The vorticity at which a superconducting disc nucleates in a non-uniform field

The linearized Ginzburg–Landau operator H = (−i∇ − A)² acts on the continuum disc r < 1, with ∂ψ/∂r = −½ψ at r = 1. The field is B = 12r², so A_φ = 3r³. Which angular factor e^(imφ) has the lowest level E, and what is E?

Bounds are rounded outwards (lower ones down, upper ones up). Gaps come from the printed numbers.

The enclosed flux is Φ = 3r⁴ quanta, and sector m has the potential (m − Φ)²/r². Since 0 ≤ Φ ≤ 3, any m < 0 or m > 3 has a higher potential everywhere than the nearer of those two, and can't be lowest. Put x = r² and write the radial function as r^|m| f(x). For f > 0 obeying the boundary conditions, a sector's lowest level lies within the range of Hf/f (Barta). When its numerator and denominator are expanded in x^j(1 − x)^(n − j), with n the larger degree, Hf/f is a weighted mean of the ratios of their coefficients. Numerical solutions suggest separating the sectors at 3.4.

m = 0: Hf = −4x f″ − 4f′ + 9x³ f, with f′(1) = −(1/4)f(1).
  f = 8 − 6x + x² + x³, f′ = −6 + 2x + 3x²,
  Hf/f = (24 − 16x − 36x² + 72x³ − 54x⁴ + 9x⁵ + 9x⁶)/(8 − 6x + x² + x³).
The ratios are 24/8 ≈ 3.00, 128/42 ≈ 3.05, 244/91 ≈ 2.68, 248/105 ≈ 2.36, 146/69 ≈ 2.12, 37/25 ≈ 1.48, 8/4 ≈ 2.00, all below 3.4.

m = 1: Hf = −4x f″ − 8f′ − (6x − 9x³)f, with f′(1) = −(3/4)f(1).
  f = 16 − 7x − 4x² + 3x³, f′ = −7 − 8x + 9x²,
  Hf/f = (56 − 102x² + 168x³ − 81x⁴ − 36x⁵ + 27x⁶)/(16 − 7x − 4x² + 3x³).
The ratios are 56/16 ≈ 3.50, 336/89 ≈ 3.78, 738/201 ≈ 3.67, 880/237 ≈ 3.71, 651/155 ≈ 4.20, 234/54 ≈ 4.33, 32/8 ≈ 4.00, all above 3.4.

m = 2: Hf = −4x f″ − 12f′ − (12x − 9x³)f, with f′(1) = −(5/4)f(1).
  f = 10 − 7x + x², f′ = −7 + 2x,
  Hf/f = (84 − 152x + 84x² + 78x³ − 63x⁴ + 9x⁵)/(10 − 7x + x²).
The ratios are 84/10 ≈ 8.40, 268/43 ≈ 6.23, 316/73 ≈ 4.33, 258/61 ≈ 4.23, 157/25 ≈ 6.28, 40/4 ≈ 10.00, all above 3.4.

m = 3: Hf = −4x f″ − 16f′ − (18x − 9x³)f, with f′(1) = −(7/4)f(1).
  f = 11 − 7x, f′ = −7,
  Hf/f = (112 − 198x + 126x² + 99x³ − 63x⁴)/(11 − 7x).
The ratios are 112/11 ≈ 10.18, 250/37 ≈ 6.76, 204/45 ≈ 4.53, 205/23 ≈ 8.91, 76/4 ≈ 19.00, all above 3.4.

So the ground state has m = 0. Polynomials fitted to flatten Hf/f about the numerical energies, checked exactly, for it and for m = 1, which lies about 1.34 higher:
degree | E ≥ | E ≤ | m = 1 level ≥ | ≤ | E's gap/splitting | seconds
3 | 2.45 | 2.71 | 3.84 | 4.01 | 0.19 | 0.009
4 | 2.561 | 2.601 | 3.882 | 3.965 | 0.030 | 0.01
6 | 2.5791 | 2.5816 | 3.9230 | 3.9252 | 0.0019 | 0.02
8 | 2.580319 | 2.580354 | 3.924082 | 3.924095 | 2.6e-5 | 0.02
11 | 2.580336278 | 2.580336313 | 3.924088702 | 3.924088732 | 2.6e-8 | 0.05

The candidate sectors' lowest levels are about 2.580 (m = 0), 3.924 (m = 1), 6.448 (m = 2) and 10.747 (m = 3).

The lowest sector as B is scaled:
factor | m | lower | upper
0.3 | 0 | 1.0576 | 1.0577
0.55 | 0 | 1.4488 | 1.4489
0.85 | 0 | 2.1569 | 2.1570
1 | 0 | 2.5803 | 2.5804
1.1 | 0 | 2.8787 | 2.8788